Raising a lower bound for paired electrons, a few operators at a time: 8 electrons in 7 orbitals of the cation [NH2+]=O with its N–O bond stretched to 1.35 Å

The cation H₂NO⁺ (SMILES [NH2+]=O), with its N–O bond stretched from 1.16 to 1.35 Å. It lies in the yz plane. Bond lengths in Å: N–H3 1.06. We keep 8 electrons in 7 localized RHF/def2-SVP orbitals, and freeze the other 8. Filled in the mean field: 1 = σ(N–H3), 2 = py(O), 3 = σ(N–O), 4 = πx(N–O). Empty: 5 = πx*(N–O), 6 = σ*(N–O), 7 = σ*(N–H3).

We keep only the states in which every orbital is empty or holds a pair (seniority zero), so that each orbital is a pseudospin. Let b_p remove the pair from orbital p, and n_p = b_p†b_p. Operators on different orbitals commute, b_p b_p = 0 and b_p b_p† = 1 − n_p. Then H = Σ ε_p n_p + Σ_(p<q) [V_pq n_p n_q + K_pq (b_p†b_q + b_q†b_p)], where ε is the energy of a pair, V the repulsion of two pairs and K the exchange integral. It is defined by these rounded values, in millihartree, and any others are zero.
ε1 = −8147, ε2 = −8294, ε3 = −10163, ε4 = −8327, ε5 = −8114, ε6 = −8150, ε7 = −5650
V12 = 1219, V13 = 1844, V14 = 1770, V15 = 1738, V16 = 1883, V17 = 2362, V23 = 2410, V24 = 2009, V25 = 2253, V26 = 2418, V27 = 1103, V34 = 2249, V35 = 2326, V36 = 2584, V37 = 1603, V45 = 1812, V46 = 2241, V47 = 1545, V56 = 2337, V57 = 1517, V67 = 1635
K12 = 2, K13 = 19, K14 = 30, K15 = 30, K16 = 28, K17 = 158, K23 = 41, K24 = 18, K25 = 24, K26 = 33, K27 = 6, K34 = 53, K35 = 23, K36 = 210, K37 = 15, K45 = 204, K46 = 30, K47 = 12, K56 = 37, K57 = 13, K67 = 19

E₀ is the lowest energy of this H for 4 pairs. Leaving out states can only raise the energy, so a lower bound for this H is not one for the whole active space. ⟨H⟩ is linear in the moments, the expectation values of normal-ordered products. As H is real, we can take the state to be real, so that a product and its adjoint have the same moment. Minimizing ⟨H⟩ over all values of the moments that meet a chosen set of necessary conditions is a semidefinite program, and gives a lower bound (the moment or sum-of-squares hierarchy, or bootstrap).

The conditions that we impose are:
- Products of occupations have the moments of some probability distribution over determinants with 4 pairs. Any other moment has the box bounds ±0.5.
- The square O†O has ⟨O†O⟩ ≥ 0 for every real combination O of the operators in a chosen basis, so that their moment matrix ⟨A†B⟩ is positive semidefinite. The basis can hold products of b, b† and n on up to two orbitals. The matrix has a block for each change in the number of pairs: b (with nb), b† (with nb†), b†b (with 1, n and nn), bb and b†b†. A moment enters the program when it first appears in H or in a condition, so a larger basis can bring new unknowns. So we test a candidate on the known part of its matrix, leaving out the operators whose products with it are new moments.

This H is small enough to diagonalize, so we do that first. To make a trial state, we take the main kets of the exact lowest state, and optimize and round their amplitudes. This trial state, which we don't normalize, gives an upper bound. Its kets list the orbitals that hold a pair.
ψ = 200|1 2 3 4⟩ − 71|1 2 3 5⟩ − 20|1 2 4 6⟩ − 16|2 3 4 7⟩ + 7|1 2 5 6⟩ − 6|1 3 4 5⟩ + 6|2 3 5 7⟩ − 4|1 3 4 6⟩ − 2|2 3 4 5⟩ − 2|2 3 4 6⟩ + 2|1 3 5 6⟩ + 2|2 4 6 7⟩
Its energy is U ≈ −23538.100, and its correlation energy, counted from its first ket, is 108. The orbitals hold 1.99, 2.00, 1.98, 1.78, 0.23, 0.02 and 0.01 electrons, each rounded separately. By the gap we mean U minus the lower bound, and by a gain or loss a rise or fall of the lower bound. We also use E₀ to judge our progress and decide when to stop.

We start with these operators in the basis:
Block b: b1, b2, b3, b4, b5, b6, b7
Block b†: b1†, b2†, b3†, b4†, b5†, b6†, b7†
The bound is then −23541.038.

At each step we look for single operators or small groups that would rule out the current minimizer, and shortlist them, mainly by cheap estimates that use ψ. We try each candidate by solving again, and keep the one that raises the bound most per operator. Those that we show or work through are picked afterwards: the winner, and a sample that favours large gains and violations. Choices are made before rounding, and ties or very near ties are broken arbitrarily. Gains, losses and computed bounds follow from the rounded gaps, so a very small gain or loss shows as zero. Moments, matrix entries, weights and other diagnostics are each rounded from unrounded values, so they can disagree in the last digits, or show as zero when small. Numbers are computed in floating point unless they are called proved. Proved bounds are rounded outwards, and the windows between them come from the printed numbers, as do percentages. By the minimizer we mean the optimal moments, taken near their analytic centre if they aren't unique.

The dual solution is a certificate: it writes ⟨H⟩ as the bound plus nonnegative terms, such as weighted squares. A term's slack is its value in ψ, so the slacks add up to the gap and show where the bound, or ψ, falls short. In a tight certificate, an operator's square can therefore have a large weight only if the operator nearly annihilates ψ. A certificate's split into squares isn't unique, so squares that we quote in different places can come from different splits. If a square averages to −v at the minimizer, forcing it up to zero should raise the bound by about kv²/2, where k is its stiffness. A new operator often gains more than that, since it allows other squares too. One extra solve gives the stiffness of every square: 1/k = gᵀ(∇²Φ)⁻¹g, where g is the gradient of that average with respect to the independent moments, and Φ = −μ Σ log det is the interior-point solver's barrier, summed over the blocks and scalar inequalities, at the central path's point with μ = gap/200.

Step 1. The gap is 2.938. We try 17 candidates, and show 9.
Slack in each block or other part of the certificate, leaving out any that rounds to zero: determinants 2.13, b 0.27, b† 0.54.
Terms with most slack, taking at most one from each block: 171⟨n1n2n4n6⟩ has 1.5; the square of b3† + 0.48 b1† + 0.41 b4† + 0.35 b2† + … with weight 750 has 0.40.
add | lowest eigenvector of the enlarged matrix | eigenvalue −v | eigenvector's square in ψ | k | kv²/2 | gain
n3, b3†b6 | b3†b6 + 0.1 n3 | −0.012 | 0.0001 | 72000 | 5.2 | 1.891
n2b6 | 0.7 b6 − 0.7 n2b6 + … | −0.00039 | 0.000069 | 670000 | 0.051 | 0.060
n3b6 | 0.8 b6 − 0.5 n3b6 + 0.09 b3 | −0.0071 | 0.00011 | 190000 | 4.8 | 1.891
n4b5 | 0.8 b5 − 0.5 n4b5 + 0.3 b4 | −0.0070 | 0.00017 | 160000 | 3.9 | 1.785
n1b2†, n2b1† | n1b2† − 0.3 n2b1† + 0.1 b2† − 0.04 b1† | −0.00041 | 0.0017 | 160000 | 0.013 | 0.026
n6b2† | n6b2† + 0.3 b2† + 0.04 b6† | −0.0010 | 0.00026 | 80000 | 0.040 | 0.061
n6b3† | 0.8 n6b3† + 0.5 b3† + 0.1 b6† | −0.019 | 0.0001 | 29000 | 5.2 | 1.893
n4b5† | b4† + 0.3 n4b5† + 0.03 b5† | −0.0013 | 0.00003 | 2100000 | 1.8 | 0.752
n5b4† | 0.8 n5b4† + 0.4 b4† + 0.4 b5† | −0.017 | 0.0002 | 30000 | 4.3 | 1.849
We keep n6b3†. To see why n6b3† and b6† go together, note that n6b3†|1 2 4 6⟩ = b6†|1 2 3 4⟩. These kets have amplitudes −20 and 200 in ψ, so they cancel in n6b3† + 0.1 b6†. Its square averages to 0.00002 in ψ, against 0.010 for n6b3† alone. The new certificate has n6b3† in the square of n6b3† + 0.1 b6†, with weight 187.

Step 2. The gap is 1.045. We try 16 candidates.
The off-diagonal moments that lower the minimizer's energy most, relative to ψ, are ⟨b2†b6⟩ = −0.033 (−0.021 in ψ; coefficient 66 in ⟨H⟩, counting every term with this moment), ⟨b4†b6⟩ = −0.013 (0.000 in ψ; coefficient 60 in ⟨H⟩) and ⟨b2†b5⟩ = −0.039 (−0.026 in ψ; coefficient 48 in ⟨H⟩).
As a check, we then solve for each operator not yet in block b†, with these gains: n1b2† → 0.024; n2b1† → 0.000; n1b3† → 0.000; n3b1† → 0.005; n1b4† → 0.000; n4b1† → 0.000; n1b5† → 0.000; n5b1† → 0.000; n1b6† → 0.000; n6b1† → 0.006; n1b7† → 0.000; n7b1† → 0.000; n2b3† → 0.000; n3b2† → 0.004; n2b4† → 0.000; n4b2† → 0.000; n2b5† → 0.000; n5b2† → 0.000; n2b6† → 0.000; n6b2† → 0.000; n2b7† → 0.000; n7b2† → 0.000; n3b4† → 0.000; n4b3† → 0.000; n3b5† → 0.000; n5b3† → 0.000; n3b6† → 0.000; n3b7† → 0.000; n7b3† → 0.000; n4b5† → 0.000; n5b4† → 0.101; n4b6† → 0.000; n6b4† → 0.000; n4b7† → 0.000; n7b4† → 0.000; n5b6† → 0.000; n6b5† → 0.000; n5b7† → 0.000; n7b5† → 0.000; n6b7† → 0.000; n7b6† → 0.001.
The best of these is also the best of our candidates. We keep n5b4†. Note that n5b4†|1 2 3 5⟩ = b5†|1 2 3 4⟩. These kets have amplitudes −71 and 200 in ψ, so they cancel in n5b4† + 0.35 b5†. Its square averages to 0.0001 in ψ, against 0.11 for n5b4† alone. The new certificate has n5b4† in the square of n5b4† + 0.35 b5†, with weight 113, and its cross terms with n5b4† supply 79 of the coefficient 408 of ⟨b4†b5⟩ in ⟨H⟩.

Step 3. The gap is 0.944. We try 18 candidates, and show 7.
The minimizer has ⟨b2†b4⟩ = 0.014 (0.009 in ψ; coefficient 36 in ⟨H⟩) and ⟨n2n5⟩ = 0.1092 (0.1119 in ψ). For A = b2†b5† and B = b4†b5†,
⟨A†A⟩ = 1 − ⟨n2⟩ − ⟨n5⟩ + ⟨n2n5⟩ = 0
⟨A†B⟩ = ⟨b2†b4⟩ − ⟨n5b2†b4⟩ = 0.00033, ⟨B†B⟩ = 1 − ⟨n4⟩ − ⟨n5⟩ + ⟨n4n5⟩ = 0.00014
So O = A − 0.8B has ⟨O†O⟩ = −0.00044, against 0.00035 in ψ.
Adding b2†b5† and b4†b5† would give the enlarged matrix the lowest eigenvalue −0.00027, whose eigenvector's square has stiffness 1200000, which suggests a gain of 0.044. They gain 0.013.
Other candidates:
add | eigenvector | −v | in ψ | k | kv²/2 | gain
b6†b3, n6, b6†b7 | 0.8 b6†b7 − 0.5 n6 − 0.05 b6†b3 | −0.00083 | 0.0041 | 12000 | 0.004 | 0.006
n5b4 | 0.7 b6 + 0.6 n5b4 + 0.3 b7 − 0.3 b5 + … | −0.0011 | 0.00023 | 2000 | 0.001 | 0.031
n6b7 | 0.6 b7 − 0.6 n6b7 − 0.5 b6 − 0.04 b3 | −0.00051 | 0.0023 | 36000 | 0.005 | 0.006
n1b2† | n1b2† − 0.2 b1† + 0.09 b2† | −0.00026 | 0.0015 | 440000 | 0.015 | 0.023
n4b2† | 0.7 n4b2† − 0.6 b4† + 0.5 n5b4† + 0.1 b2† | −0.00018 | 0.00036 | 1300000 | 0.021 | 0.016
n5b2† | 0.6 b2† − 0.6 b4† − 0.5 n5b2† − 0.2 b5† + … | −0.00018 | 0.00015 | 2700000 | 0.044 | 0.013
We keep n5b4. The new certificate has n5b4 in the square of b6 + 0.45 b7 + 0.1 b3 + 0.022 n5b4 + …, with weight 487.

Step 4. The gap is 0.913. We try 17 candidates, and show 9.
Slack by part: determinants 0.32, b 0.21, b† 0.38.
Terms with most slack: the square of n5b4† − 0.76 b1† − 0.53 b2† − 0.53 b4† + … with weight 563 has 0.25; the square of b6 + 0.5 b7 + 0.1 b3 + 0.07 b5 + … with weight 469 has 0.18; 269⟨n1n3n4n6⟩ has 0.09.
The minimizer has ⟨n6n7⟩ = 0.007 (0.000 in ψ). For A = b6†b7 and B = n6,
⟨A†A⟩ = ⟨n7⟩ − ⟨n6n7⟩ = 0
⟨A†B⟩ = ⟨b6†b7⟩ = 0.0018, ⟨B†B⟩ = ⟨n6⟩ = 0.011
So O = A − 0.2B has ⟨O†O⟩ = −0.00028, against 0.0065 in ψ.
Adding n6 and b6†b7 would give eigenvalue −0.00029 and stiffness 6500, so we expect less than 0.001. They gain 0.002.
Other candidates:
add | eigenvector | −v | in ψ | k | kv²/2 | gain
b6†b3, n6, b6†b7 | 0.8 b6†b7 − 0.5 n6 − 0.05 b6†b3 | −0.00083 | 0.0040 | 12000 | 0.004 | 0.006
n6b7 | 0.6 b7 − 0.6 n6b7 − 0.5 b6 − 0.05 b3 | −0.00051 | 0.0023 | 35000 | 0.005 | 0.006
n1b2† | n1b2† − 0.2 b1† + 0.09 b2† | −0.00026 | 0.0015 | 450000 | 0.015 | 0.023
n6b1† | 0.7 b3† − 0.5 b1† + 0.5 n6b1† + 0.07 b6† + … | −0.00032 | 0.0018 | 75000 | 0.004 | 0.003
n4b2† | 0.6 n4b2† − 0.6 b4† + 0.5 n5b4† + 0.09 b2† | −0.00013 | 0.00028 | 2600000 | 0.022 | 0.036
n5b2† | 0.6 b2† − 0.6 b4† − 0.5 n5b2† − 0.2 b5† + … | −0.00016 | 0.00014 | 7000000 | 0.090 | 0.073
n6b7†, n7b6† | 0.9 n7b6† − 0.3 n6b7† | −0.00066 | 0.0064 | 6100 | 0.001 | 0.003
b2†b5†, b4†b5† | 0.8 b2†b5† − 0.6 b4†b5† | −0.00025 | 0.00021 | 2800000 | 0.088 | 0.073
We keep n5b2†. The new certificate has n5b2† in the square of b4† − n5b4† − 0.69 b2† + 0.69 n5b2†, with weight 303.

Step 5. The gap is 0.840. We try 28 candidates, and show 7.
Gains from some candidates: n4b5 → 0.007; n6b3 → 0.021; n6b7 → 0.006; n1b2† → 0.021; n6b2† → 0.000; n5b6† → 0.019; b2b5, b4b5 and b5b6 → 0.009.
A larger group can help where its members can't. So when progress is slow, we may also add many of a block's operators at once, and repeatedly drop those that the certificate needs least. Of the groups along the way that are small enough for one step (never over 14) and keep over 15% of the gain that the pruning starts with, we take the one that gains most per operator. Blocks that lack fewer than four operators are left out. A dash means that the operators added gain too little to be worth pruning, or that pruning left no such group. In blocks b†b and b the pruning starts from only 40 of the missing operators.
block | missing operators | gain from all | group left by pruning | its gain | per operator
b†b | 71 | 0.491 | b1†b2, b1†b4, b2†b1, b4†b1 | 0.046 | 0.012
b | 41 | 0.488 | n1b2, n2b1, n3b1, n3b2, n4b1, n4b2, n4b5, n5b1, n5b2, n6b1, n6b2, n6b4, n6b5, n6b7 | 0.283 | 0.020
b† | 39 | 0.485 | n1b2†, n7b1†, n7b2† | 0.099 | 0.033
bb | 21 | 0.009 | – | – | –
b†b† | 21 | 0.002 | – | – | –
We keep n1b2†, n7b1† and n7b2†.

Step 6. The gap is 0.741. We try 31 candidates, and show 8.
(a) The minimizer has ⟨n7b2†b5⟩ = −0.038 (0.00 in ψ; coefficient 0 in ⟨H⟩), ⟨n7⟩ = 0.007, ⟨n2n7⟩ = 0.005 and ⟨n5n7⟩ = 0.002. For O = n7b2† + n7b5†,
⟨O†O⟩ = [⟨n7⟩ − ⟨n2n7⟩] + [⟨n7⟩ − ⟨n5n7⟩] + 2⟨n7b2†b5⟩ = 0.002 + 0.005 − 0.076 = −0.069, against 0.0057 in ψ.
Adding n7b5† would bring in 5 new moments, and give eigenvalue −0.064 and stiffness 33, so we expect 0.068. It gains 0.055.
(b) The minimizer has ⟨n1b2†b5⟩ = 0.001 (−0.026 in ψ; coefficient 0 in ⟨H⟩), ⟨b2†b5⟩ = −0.040 (−0.026 in ψ; coefficient 48 in ⟨H⟩), ⟨n2⟩ = 0.998, ⟨n4⟩ = 0.89, ⟨n5⟩ = 0.112, ⟨n1n2⟩ = 0.993, ⟨b2†b4⟩ = 0.014, ⟨b4†b5⟩ = −0.313 and ⟨n1b2†b4⟩ = 0.000. For O = b5 + 0.7 b2 − 0.7 n1b2 + 0.3 b4,
⟨O†O⟩ = ⟨n5⟩ + 0.49⟨n2⟩ + 0.49⟨n1n2⟩ + 0.09⟨n4⟩ + 1.4⟨b2†b5⟩ − 1.4⟨n1b2†b5⟩ + 0.6⟨b4†b5⟩ − 0.98⟨n1n2⟩ + 0.42⟨b2†b4⟩ − 0.42⟨n1b2†b4⟩ = 1.168 (diagonal) − 1.212 (cross terms) = −0.044, against 0.0069 in ψ.
Adding n1b2 would give eigenvalue −0.027 and stiffness 580, so we expect 0.21. It gains 0.188.
(c) The minimizer has ⟨n7b2†b6⟩ = −0.017 (0.000 in ψ; coefficient 0 in ⟨H⟩) and ⟨n6n7⟩ = 0.007. For O = n7b6† + 0.9 n7b2†,
⟨O†O⟩ = [⟨n7⟩ − ⟨n6n7⟩] + 0.81[⟨n7⟩ − ⟨n2n7⟩] + 1.8⟨n7b2†b6⟩ = 0.000 + 0.002 − 0.031 = −0.029, against 0.0064 in ψ.
Adding n7b6† would bring in 6 new moments, and give eigenvalue −0.022 and stiffness 44, so we expect 0.011. It gains 0.020.
Gains from other candidates: b1†b2 and b1†b5 → 0.070; n7b1 → 0.171; n1b5† → 0.072; n5b6† → 0.029; b1†b2† and b1†b7† → 0.137.
We keep n1b2. The new certificate has n1b2 in the square of b5 + 0.91 b6 − 0.65 n5b4 − 0.18 n1b2 + …, with weight 38.

With 8 operators added, the bound is −23538.653 and the gap is 0.553. We stop here, because little is left to gain in this way.

Gains from completing one block: b†b → 0.204; b → 0.202; b† → 0.198; bb → 0.058; b†b† → 0.006.
Putting every allowed operator into the basis would leave a gap of 0.349.

To see which of the first 5 choices still matter, we take each out of the final basis in turn:
operators | gain when added | loss if removed now
n6b3† | 1.893 | 0.080
n5b4† | 0.101 | 0.187
n5b4 | 0.031 | 0.086
n5b2† | 0.073 | 0.046
n1b2†, n7b1†, n7b2† | 0.099 | 0.287

For a proof in whole numbers, we take the conditions that we chose, and leave out operators or split blocks wherever that loses little. We then search for whole numbers near their sum-of-squares certificate for 10⟨H⟩, by lattice reduction and simulated annealing. Each Gram matrix Z below is given by its lower triangle. It is positive semidefinite, since in Gaussian elimination every pivot is positive, and so Σ Z_AB ⟨A†B⟩ ≥ 0.

b7: 7187
b6: 166 6394
b5: 108 345 467
n5b4: 30 64 −316 262
b3: 61 653 37 6 67
b4: 73 188 169 −111 20 62
b1: 587 92 18 0 13 10 49
b2: 0 233 104 −62 24 39 4 34
n1b2: 22 −68 −78 51 −7 −28 0 −25 21
Pivots: 7187, 6390, 447, 32, 0.04, 0.02, 0.03, 5.8, 0.006

b1†: 14450
b3†: 177 9835
n5b4†: 0 −6 9448
n6b3†: 0 −1407 0 7305
n7b1†: −3673 0 0 0 4902
b4†: 290 510 −3770 0 0 3376
n1b2†: −1493 7 −51 0 982 28 3169
b2†: 1509 386 −215 0 370 141 512 1424
n5b2†: 0 0 −1072 0 0 1349 −645 −630 1231
n7b2†: −554 0 0 0 −798 0 718 −378 −144 1083
b5†: 282 193 1949 0 0 −78 78 39 97 0 670
b6†: 188 858 −64 589 0 112 68 97 0 0 25 152
b7†: 891 89 −30 0 102 47 −22 167 0 −107 22 24 83
Pivots: 14450, 9833, 9448, 7104, 3968, 1838, 2923, 1001, 221, 456, 0.010, 0.04, 0.002

Subtract the averages of all these from 10⟨H⟩. For example, these coefficients of 10⟨H⟩ split as follows:
⟨b1†b7⟩: 3160 = 1174 (b) + 1986 (b†)
⟨b2†b5⟩: 480 = 208 (b) + 272 (b†)
⟨b2†b6⟩: 660 = 466 (b) + 194 (b†)
⟨b3†b6⟩: 4200 = 1306 (b) + 2894 (b†)
⟨b4†b5⟩: 4080 = 338 (b) + 3742 (b†)
The part of the remainder that has only occupations is −29990 − 71262⟨n1⟩ − 81550⟨n2⟩ − 91862⟨n3⟩ − 79956⟨n4⟩ − 82816⟨n5⟩ − 92233⟨n6⟩ − 61487⟨n7⟩ + 16412⟨n1n2⟩ + 18440⟨n1n3⟩ + 17700⟨n1n4⟩ + 18670⟨n1n5⟩ + 18830⟨n1n6⟩ + 19740⟨n1n7⟩ + 24100⟨n2n3⟩ + 20090⟨n2n4⟩ + 22501⟨n2n5⟩ + 24180⟨n2n6⟩ + 11357⟨n2n7⟩ + 22490⟨n3n4⟩ + 23260⟨n3n5⟩ + 30331⟨n3n6⟩ + 16030⟨n3n7⟩ + 19988⟨n4n5⟩ + 22410⟨n4n6⟩ + 15450⟨n4n7⟩ + 23370⟨n5n6⟩ + 15458⟨n5n7⟩ + 16350⟨n6n7⟩ − 1290⟨n1n2n5⟩ + 1436⟨n1n2n7⟩ − 288⟨n2n5n7⟩.
Its lowest values on determinants are −235388 on n1n2n3n4, −235387 on n1n2n3n5, −235379 on n2n4n6n7, −235369 on n1n2n4n6, −235338 on n1n3n4n5 and −235328 on n2n3n4n7.
Every other moment cancels.
So E₀ ≥ −235388/10. The computed bound was −23538.653, so this shorter proof gives up 0.147.

With the trial state, we have proved −23538.800 ≤ E₀ ≤ −23538.099, a window of 0.701, or 0.65% of ψ's correlation energy. Our earlier diagonalization gave E₀ ≈ −23538.449, so the lower bound is off by 0.351 and the upper by 0.350.